Density-matrix bounds for phosphorane (PH₅) as its P–H3 and P–H5 bonds stretch, (10e, 9o)

The model geometry is D3h, with these bond lengths in Å: P–H1, P–H2, P–H4 1.43; P–H3, P–H5 1.49. From there P–H3 and P–H5 are set to r = 1.3, 1.49, 1.8, 2.2, 2.5, 3 and 3.7 Å, the pieces moving rigidly. At each point H is the Coulomb Hamiltonian of 10 electrons in the 9 natural orbitals of a ¹A₁ CASSCF/def2-SVP solution, with 5 inner orbitals (3 a₁, 1 b₁, 1 b₂) kept full. This finite model is defined by its integrals in double precision, and its lower bounds say nothing about the continuum.

Orbitals at 1.49 Å (C2v labels; main atomic weights):
1 (a₁): σ(P–H); P 3s 57%, H3/H5 1s 23%
2 (b₂): σ(P–H3, P–H5); P 3p 55%, H3/H5 1s 44%
3 (a₁): σ(P–H1); P 3p 48%, H1 1s 33%
4 (b₁): σ(P–H2, P–H4); H2/H4 1s 50%, P 3p 48%
5 (a₁): nonbonding; H3/H5 1s 54%, H1/H2/H4 1s 41%
6 (a₁): σ*(P–H); H1/H2/H4 1s 40%, P 3s 39%
7 (b₂): σ*(P–H3, P–H5); H3/H5 1s 55%, P 3p 44%
8 (a₁): σ*(P–H1); P 3p 47%, H1 1s 33%
9 (b₁): σ*(P–H2, P–H4); H2/H4 1s 49%, P 3p 47%

E(r) is H's lowest singlet eigenvalue, in millihartree (mEh) from −343.421 hartree. The correlation energy will mean its depth below the restricted Hartree–Fock solution of H that is reached from Φ, the closed-shell determinant of these orbitals with most weight in that state. How do the lower bounds hold up along this path, and do MP2 or coupled cluster fall below them?

Energy bounds are rounded outwards (lower ones down, upper ones up), and MP2, CCSD and CCSD(T) energies towards E. The bounds' gaps, and the percentages that follow, come from the printed numbers.

⟨H⟩ is linear in the one- and two-electron density matrices (the moments), so its minimum under conditions that every state obeys is a lower bound, here certified in interval arithmetic. The minimizing moments are called the optimum. With annihilators a, occupations n = a†a and their total N, ⟨B†B⟩ ≥ 0 for any linear combination B of monomials aa (D), a†a† (Q) or a†a (G). For aaa (T1) or a†aa (T2), the three-electron terms cancel in ⟨B†B + BB†⟩ ≥ 0. The moments are spin-invariant, and obey the sum rules ⟨X(N − 10)⟩ = ⟨XS_z⟩ = 0 for X = 1 or a†a.

Full CI gives the trial state Ψ (¹A₁), which is numerically exact, so the gaps below are the lower bounds' own slack.
r | natural occupations | weight of Φ | correlation energy | E ≤
1.3 Å | 1.99 1.99 1.98 1.98 1.97 0.03 0.02 0.02 0.01 | 0.96 | 60.4 | −36.122
1.49 Å | 1.99 1.99 1.98 1.98 1.97 0.03 0.02 0.02 0.02 | 0.95 | 66.5 | −66.553
1.8 Å | 1.99 1.98 1.98 1.97 1.95 0.05 0.04 0.02 0.02 | 0.93 | 77.8 | −38.683
2.2 Å | 1.99 1.98 1.98 1.95 1.83 0.18 0.06 0.02 0.02 | 0.87 | 101 | 25.360
2.5 Å | 2.00 1.98 1.97 1.94 1.60 0.41 0.07 0.02 0.02 | 0.75 | 132 | 59.413
3 Å | 2.00 1.98 1.97 1.96 1.15 0.85 0.06 0.02 0.02 | 0.54 | 225 | 76.343
3.7 Å | 2.00 1.98 1.97 1.96 1.02 0.98 0.06 0.02 0.01 | 0.49 | 302 | 75.257

Lower bounds, with each gap as a share of the correlation energy:
r | DQ | DQG | DQG+T1 | DQG+T1+T2
1.3 Å | −137.3 (168%) | −49.46 (22%) | −39.75 (6.0%) | −36.244 (0.20%)
1.49 Å | −183.5 (176%) | −81.42 (22%) | −70.45 (5.9%) | −66.727 (0.26%)
1.8 Å | −172.2 (172%) | −55.57 (22%) | −43.31 (5.9%) | −38.949 (0.34%)
2.2 Å | −121.6 (146%) | 5.85 (19%) | 19.30 (6.0%) | 24.945 (0.41%)
2.5 Å | −150 (159%) | 47.29 (9.2%) | 55.23 (3.2%) | 59.123 (0.22%)
3 Å | −184 (116%) | 66.25 (4.5%) | 73.19 (1.4%) | 76.171 (0.076%)
3.7 Å | −187 (87%) | 68.28 (2.3%) | 73.532 (0.57%) | 75.184 (0.024%)
mean seconds | 0.1 | 0.2 | 0.4 | 3.7

Next is the DQG optimum, uncertified. An eigenvalue is the least value of a condition's mean square over B with coefficients of norm 1 (– if above −10⁻⁵).
r | DQG gap | largest difference from Ψ's occupations | T1 eigenvalue | T2 eigenvalue | gap closed by T1
1.3 Å | 13.338 | 0.0059 | −0.0063 | −0.0089 | 73%
1.49 Å | 14.867 | 0.0072 | −0.0085 | −0.012 | 74%
1.8 Å | 16.887 | 0.0098 | −0.0092 | −0.014 | 73%
2.2 Å | 19.51 | 0.014 | −0.010 | −0.019 | 69%
2.5 Å | 12.123 | 0.015 | −0.011 | −0.014 | 65%
3 Å | 10.093 | 0.034 | −0.0095 | −0.015 | 69%
3.7 Å | 6.977 | 0.0078 | −0.0057 | −0.0091 | 75%

At 1.49 Å, Ψ has the leading weights |222220000⟩ 0.953, |212211100⟩ 0.0042, |221211010⟩ 0.0035 (digits are occupations of that point's natural orbitals, in order). The DQG optimum violates T1, for example on orbitals 2 [σ(P–H3, P–H5)], 5 [nonbonding] and 7 [σ*(P–H3, P–H5)]. For B = a₇↑a₅↑a₂↑ (braces are anticommutators), {B†, B} = n₂↑n₅↑n₇↑ + (1−n₂↑)(1−n₅↑)(1−n₇↑) = 1 − n₂↑ − n₅↑ − n₇↑ + n₂↑n₅↑ + n₂↑n₇↑ + n₅↑n₇↑ has the mean 0.001 in Ψ, but −0.003 in that optimum. Alone, this inequality gives E ≥ −81.04, closing 2.6% of the gap.

That optimum also violates T2, for example on orbitals 2 [σ(P–H3, P–H5)], 5 [nonbonding], 6 [σ*(P–H)] and 7 [σ*(P–H3, P–H5)]. Take B₁ = a†₆↓a₇↑a₂↑ and B₂ = a†₇↓a₇↑a₅↑.
rounded mean of | Ψ | DQG
{B₁†, B₁} = n₂↑(1−n₆↓)n₇↑ + (1−n₂↑)n₆↓(1−n₇↑) = n₆↓ − n₂↑n₆↓ + n₂↑n₇↑ − n₆↓n₇↑ | 0.0049 | 0.0005
{B₂†, B₂} = n₅↑n₇↑(1−n₇↓) + (1−n₅↑)(1−n₇↑)n₇↓ | 0.0037 | 0.0003
{B₁†, B₂} = −[n₇↑ + (1−n₇↑)]a†₂↑a†₇↓a₆↓a₅↑ = −a†₂↑a†₇↓a₆↓a₅↑ | −0.0030 | −0.0026
In the last column the cross term's size exceeds the Cauchy–Schwarz limit √(0.0005×0.0003) = 0.0004. For B = B₁ + B₂, ⟨B†B + BB†⟩ = 0.0005 + 0.0003 − 2×0.0026 = −0.0044, against 0.0026 in Ψ. Alone, this 2×2 block gives E ≥ −81.11, closing 2.1% of the gap.

At 2.2 Å, where the DQG gap is largest in mEh, Ψ has the leading weights |222220000⟩ 0.867, |222202000⟩ 0.063, |222111100⟩ 0.027. The DQG optimum violates T1, for example on orbitals 4 [σ(P–H3, P–H5)], 5 [nonbonding] and 6 [σ*(P–H3, P–H5)]. For B = a₆↑a₅↑a₄↑, {B†, B} = n₄↑n₅↑n₆↑ + (1−n₄↑)(1−n₅↑)(1−n₆↑) = 1 − n₄↑ − n₅↑ − n₆↑ + n₄↑n₅↑ + n₄↑n₆↑ + n₅↑n₆↑ has the mean 0.0007 in Ψ, but −0.0017 in that optimum. Alone, this inequality gives E ≥ 5.94, closing 0.5% of the gap.

That optimum also violates T2, for example on orbitals 4 [σ(P–H3, P–H5)], 5 [nonbonding], 6 [σ*(P–H3, P–H5)] and 7 [σ*(P–H)]. Take B₁ = a†₇↓a₆↑a₅↑ and B₂ = a†₅↓a₅↑a₄↑.
rounded mean of | Ψ | DQG
{B₁†, B₁} = n₅↑n₆↑(1−n₇↓) + (1−n₅↑)(1−n₆↑)n₇↓ = n₇↓ + n₅↑n₆↑ − n₅↑n₇↓ − n₆↑n₇↓ | 0.0103 | 0.0059
{B₂†, B₂} = n₄↑n₅↑(1−n₅↓) + (1−n₄↑)(1−n₅↑)n₅↓ | 0.0031 | 0.0007
{B₁†, B₂} = −[n₅↑ + (1−n₅↑)]a†₅↓a†₆↑a₇↓a₄↑ = −a†₅↓a†₆↑a₇↓a₄↑ | 0.0033 | 0.0046
In the last column the cross term's size exceeds the Cauchy–Schwarz limit √(0.0059×0.0007) = 0.0020. For B = B₁ − B₂, ⟨B†B + BB†⟩ = 0.0059 + 0.0007 − 2×0.0046 = −0.0026, against 0.0068 in Ψ. Alone, this 2×2 block gives E ≥ 5.90, closing 0.3% of the gap.

At 3.7 Å, Ψ has the leading weights |222220000⟩ 0.487, |222202000⟩ 0.468, |222020200⟩ 0.0083. The DQG optimum violates T1, for example on orbitals 2, 3 [σ(P–H2, P–H4)], 7 [σ*(P–H)], 8 [σ*(P–H2, P–H4)] and 9 [σ*(P–H)]. Take B₁ = a₉↑a₈↑a₃↓ and B₂ = a₉↑a₇↑a₂↓.
rounded mean of | Ψ | DQG
{B₁†, B₁} = n₃↓n₈↑n₉↑ + (1−n₃↓)(1−n₈↑)(1−n₉↑) = 1 − n₃↓ − n₈↑ − n₉↑ + n₃↓n₈↑ + n₃↓n₉↑ + n₈↑n₉↑ | 0.0064 | 0.0071
{B₂†, B₂} = n₂↓n₇↑n₉↑ + (1−n₂↓)(1−n₇↑)(1−n₉↑) | 0.0034 | −0.0005
{B₁†, B₂} = [n₉↑ + (1−n₉↑)]a†₃↓a†₈↑a₇↑a₂↓ = a†₃↓a†₈↑a₇↑a₂↓ | −0.0044 | −0.0049
The last column's −0.0005 for B₂ is already impossible, and the cross term makes it worse. For B = B₁ + 2B₂, ⟨B†B + BB†⟩ = 0.0071 − 4×0.0005 − 4×0.0049 = −0.0145, against 0.0024 in Ψ. Alone, this 2×2 block, the better of two tried, gives E ≥ 68.69, closing 5.9% of the gap.

MP2, CCSD (iterated from the CISD amplitudes) and CCSD(T) are floating-point values for the same H, on the restricted Hartree–Fock solution that Φ relaxes to. A value below a lower bound is marked with the first rung that shows it. Unmarked values lie above E.
r | HOMO–LUMO gap (hartree) | MP2 | CCSD | CCSD(T)
1.3 Å | 0.82 | −17.0 | −35.79 | −36.022
1.49 Å | 0.74 | −45.1 | −66.04 | −66.394
1.8 Å | 0.62 | −12.2 | −37.65 | −38.35
2.2 Å | 0.41 | 64.1 | 27.30 | 25.93
2.5 Å | 0.31 | 117.2 | 60.57 | 58.81 < DQG+T1+T2
3 Å | 0.18 | 162.4 | 77.15 | 73.0 < DQG+T1
3.7 Å | 0.09 | 28.8 < DQG | 76.43 | 71.8 < DQG+T1
CCSD(T) is below this H's exact energy at 2.5 Å, 3 Å and 3.7 Å, at 3.7 Å by at least 75.184 − 71.8 = 3.384 mEh (1.1% of the correlation energy). MP2 is below this H's exact energy at 3.7 Å, by at least 75.184 − 28.8 = 46.384 mEh (15% of the correlation energy).

One point's lower bound and another's upper bound enclose E(3.7 Å) − E(1.49 Å), which the trial energies put at 141.81.
conditions | at least | at most | width over that
DQG | 68.28 − (−66.553) = 134.833 | 75.257 − (−81.42) = 156.677 | 15%
DQG+T1 | 73.532 − (−66.553) = 140.085 | 75.257 − (−70.45) = 145.707 | 4.0%
DQG+T1+T2 | 75.184 − (−66.553) = 141.737 | 75.257 − (−66.727) = 141.984 | 0.17%
DQG proves that 1.49 Å is the lowest of these points in this orbital space, whereas DQ cannot rule out 1.3 Å, 1.8 Å, 2.2 Å, 2.5 Å, 3 Å or 3.7 Å.